Sharing the kinetic energy among the terms of the potential 0.5r² + r³

In the continuum in three dimensions, H = −∇² + V(r) (ħ = 1, mass ½), with V(r) = 0.5r² + r³. Bound the lowest level E for ℓ = 0, ℓ = 2 and ℓ = 4 by splitting H into two one-term problems. Errors, in brackets, are relative to the kinetic energy.

Bounds are rounded outwards (lower ones down, upper ones up), and the scaled levels ε are rounded down. Errors come from the printed numbers.

Give each term a share x of T = −∇². The lowest level of a sum is at least the sum of the lowest levels, which by scaling are √0.5 √x ε for 0.5r² and x^(3/5) ε for r³. Each ε is the level for coefficients of unit size. It depends on λ, where the centrifugal term is (λ² − ¼)/r². For r², ε = 2 + 2λ. Validated node counts bound ε from below in the other cases. The best shares make ⟨T⟩ equal in the pieces' own ground states. Next, λ²/r² can have its own shares y, so that a piece's kinetic part is proportional to x(−d²/dr² − 1/(4r²)) + yλ²/r², and its own λ is λ√(y/x). The best y make the pieces agree on ⟨1/r²⟩ too. Moments are uncertified, as is a piece's slack, which is its energy in the true state minus its lowest level. Errors are measured from the middle of the true level's interval.

For ℓ = 0, λ = 0.5, and the true level has 3.969650 < E < 3.969651, ⟨T⟩ ≈ 2.28 and ⟨1/r²⟩ ≈ 2.91. With ε = 3 and 3.45056, equal shares give 1.500 + 2.277, or E ≥ 3.77 (8.8%), and ⟨T⟩ ≈ 1.50 and 2.73. Shares 0.216 and 0.784 give 0.98590 + 2.98180, or E ≥ 3.9677 (0.086%), with ⟨T⟩ ≈ 2.28 and 2.28, and ⟨1/r²⟩ ≈ 3.04 and 2.87. With both kinds of share:
term | x | y | own λ | ε | level | ⟨1/r²⟩ | share of slack
0.5r² | 0.21 | 0.236 | 0.53005 | 3.06009 | 0.99158 | 2.91 | 81%
r³ | 0.79 | 0.764 | 0.49170 | 3.42893 | 2.97670 | 2.91 | 19%
This sums to E ≥ 3.9682 (0.064%), so y removes 26% of the error. The radial function exp(−½(r/b)²) has ⟨H⟩ ≈ 1.5/b² + 0.75b² + 2.25676b³. At b = 0.81 that is 2.28624 + 0.49208 + 1.19933, so E ≤ 3.9777 (0.35%). The radial function exp(−½(r/b)^2.2) has ⟨H⟩ ≈ 1.75163/b² + 0.645052b² + 1.77431b³. At b = 0.876 that is 2.282623 + 0.494997 + 1.192729, so E ≤ 3.97035 (0.031%).

For ℓ = 2, λ = 2.5, and the true level has 10.224699 < E < 10.224700, ⟨T⟩ ≈ 5.93 and ⟨1/r²⟩ ≈ 0.661. With ε = 7 and 9.14901, equal shares give 3.500 + 6.036, or E ≥ 9.53 (12%), and ⟨T⟩ ≈ 3.50 and 7.24. Shares 0.174 and 0.826 give 2.06470 + 8.15759, or E ≥ 10.2222 (0.042%), with ⟨T⟩ ≈ 5.93 and 5.93, and ⟨1/r²⟩ ≈ 0.678 and 0.658. With both kinds of share:
term | x | y | own λ | ε | level | ⟨1/r²⟩
0.5r² | 0.16 | 0.183 | 2.6737 | 7.34731 | 2.078133 | 0.661
r³ | 0.84 | 0.817 | 2.4655 | 9.04411 | 8.145794 | 0.661
This sums to E ≥ 10.22392 (0.013%), so y removes 69% of the error. The radial function r² exp(−½(r/b)^2.2) has ⟨H⟩ ≈ 4.340316/b² + 1.41434b² + 5.206034b³. At b = 0.856 that is 5.923438 + 1.036338 + 3.265339, so E ≤ 10.22512 (0.0071%).

For ℓ = 4, λ = 4.5, and the true level has 17.107531 < E < 17.107532, ⟨T⟩ ≈ 9.96 and ⟨1/r²⟩ ≈ 0.396. With ε = 11 and 15.5358, equal shares give 5.5000 + 10.2498, or E ≥ 15.74 (14%), and ⟨T⟩ ≈ 5.50 and 12.3. Shares 0.152 and 0.848 give 3.03249 + 14.07250, or E ≥ 17.1049 (0.026%), with ⟨T⟩ ≈ 9.98 and 9.96, and ⟨1/r²⟩ ≈ 0.403 and 0.395. With both kinds of share:
term | x | y | own λ | ε | level | ⟨1/r²⟩
0.5r² | 0.13 | 0.158 | 4.9610 | 11.922 | 3.039526 | 0.395
r³ | 0.87 | 0.842 | 4.4270 | 15.2934 | 14.067457 | 0.396
This sums to E ≥ 17.10698 (0.0055%), so y removes 79% of the error. The radial function r⁴ exp(−½(r/b)^2.2) has ⟨H⟩ ≈ 7.070315/b² + 2.142434b² + 9.408167b³. At b = 0.843 that is 9.949096 + 1.522519 + 5.636217, so E ≤ 17.10784 (0.0031%).